Ranking 4 shapes of H₆⁵⁺

Shape I: Sites 1–6 are fixed at (0,0,1), (1,1,0), (2,0,1), (2,2,1), (3,1,0) and (4,2,1), in units of 1.8/√3.
Shape II: Sites 1–6 are fixed at (0,0,3), (0,2,1), (1,1,0), (1,1,2), (2,0,1) and (2,2,3), in units of 1.8/√3.
Shape III: Sites 1–6 are fixed at (0,0,1), (1,1,0), (1,3,0), (1,3,2), (2,2,1) and (3,3,2), in units of 1.8/√3.
Shape IV: Sites 1–6 are fixed at (0,1,0), (1,0,1), (1,2,1), (2,1,0), (3,2,1) and (4,1,0), in units of 1.8/√3.
Each site holds a proton. An electron in ℝ³ has H = −½Δ − Σ Zᵢ/rᵢ in atomic units, Zᵢ being the 6 charges and rᵢ its distances to them. How do I, II, III and IV rank by the ground energy E, and by E + U with the nuclear repulsion U?

Bounds are rounded outwards (lower ones down, upper ones up). Differences and the percentage come from the printed bounds.

First, each one's point group, its repulsion, and the upper bound from an atomic orbital exp(−Zᵢrᵢ) on the best site:
I (C₂): U = 6/1.8 + 4/√4.32 + 2/√8.64 + 2/√11.88 + 1/√21.6 is in [6.733672, 6.733673]. Site 2 feels the potential 3/1.8 + 1/2.08 + 1/3.45 ≈ 2.44, and gives E ≤ −2.78.
II (C₂v): U = 6/1.8 + 1/√4.32 + 6/√8.64 + 2/√11.88 is in [6.435958, 6.435959]. Site 4 feels the potential 4/1.8 + 1/2.08 ≈ 2.70, and gives E ≤ −3.01.
III (C₁): U = 5/1.8 + 3/√4.32 + 3/√8.64 + 2/√11.88 + 1/3.6 + 1/√20.52 is in [6.320566, 6.320567]. Site 5 feels the potential 4/1.8 + 1/2.94 ≈ 2.56, and gives E ≤ −2.88.
IV (C₁): U = 6/1.8 + 4/√4.32 + 1/√8.64 + 3/√11.88 + 1/√17.28 is in [6.708992, 6.708993]. Site 4 feels the potential 3/1.8 + 2/2.08 ≈ 2.63, and gives E ≤ −2.95.

By Lieb's monotonicity theorem, E can't fall if none of the 15 distances shrinks. No matching of equal nuclei does that for any two of I, II, III and IV.

Write E = −k²/2. Relative to −½Δ + k²/2, each k/rᵢ has the eigenvalue 1/n on the nth shell of Sturmians (hydrogen orbitals with exponent k) about its site. Raising these to 1/(N+1) past shell N can only strengthen the attraction, and dropping them only weaken it, so finite matrices enclose E (Birman–Schwinger). The table has these enclosures, and how many of the 6 pairs they order.
N | I | II | III | IV | by E | by E+U | time
2 | [−3.91, −2.17] | [−3.86, −2.03] | [−3.86, −2.01] | [−3.90, −2.14] | 0 | 0 | 40 ms
4 | [−3.35, −3.10] | [−3.25, −3.05] | [−3.21, −2.93] | [−3.32, −3.09] | 0 | 1 | 90 ms
6 | [−3.304, −3.266] | [−3.214, −3.182] | [−3.161, −3.120] | [−3.281, −3.244] | 5 | 5 | 0.3 s
8 | [−3.297, −3.282] | [−3.207, −3.193] | [−3.153, −3.136] | [−3.274, −3.259] | 6 | 5 | 1.6 s

N = 8 leaves open I/IV in E + U. The ground state is invariant under its point group, and the same shells give a floor ρ under the second invariant level. So an invariant Gaussian trial function with variance σ² has Temple's E ≥ ⟨H⟩ − σ²/(ρ − ⟨H⟩).
I: 339 functions (8.2 s) give E ≤ ⟨H⟩ ≤ −3.2916496 and σ² ≤ 4.74×10⁻⁵; with ρ = −2.29, E(I) ≥ −3.2916496 − 4.74×10⁻⁵/1.0016496 ≥ −3.291697.
IV: 678 functions (15 s) give E ≤ ⟨H⟩ ≤ −3.2685462 and σ² ≤ 4.85×10⁻⁵; with ρ = −2.7, E(IV) ≥ −3.2685462 − 4.85×10⁻⁵/0.5685462 ≥ −3.268632.

With the best bounds above, the differences in E are IV − I in [0.02301, 0.02316], II − IV in [0.061, 0.076] and III − II in [0.040, 0.071]. So I < IV < II < III. The widest enclosure is 12% of the least difference between I and III, 0.1386496. The single orbitals wrongly put II below I, III below I, IV below I and II below IV. The differences in E + U are II − III in [0.044, 0.076], IV − II in [0.197, 0.212] and I − IV in [0.00152, 0.00167]. So III < II < IV < I.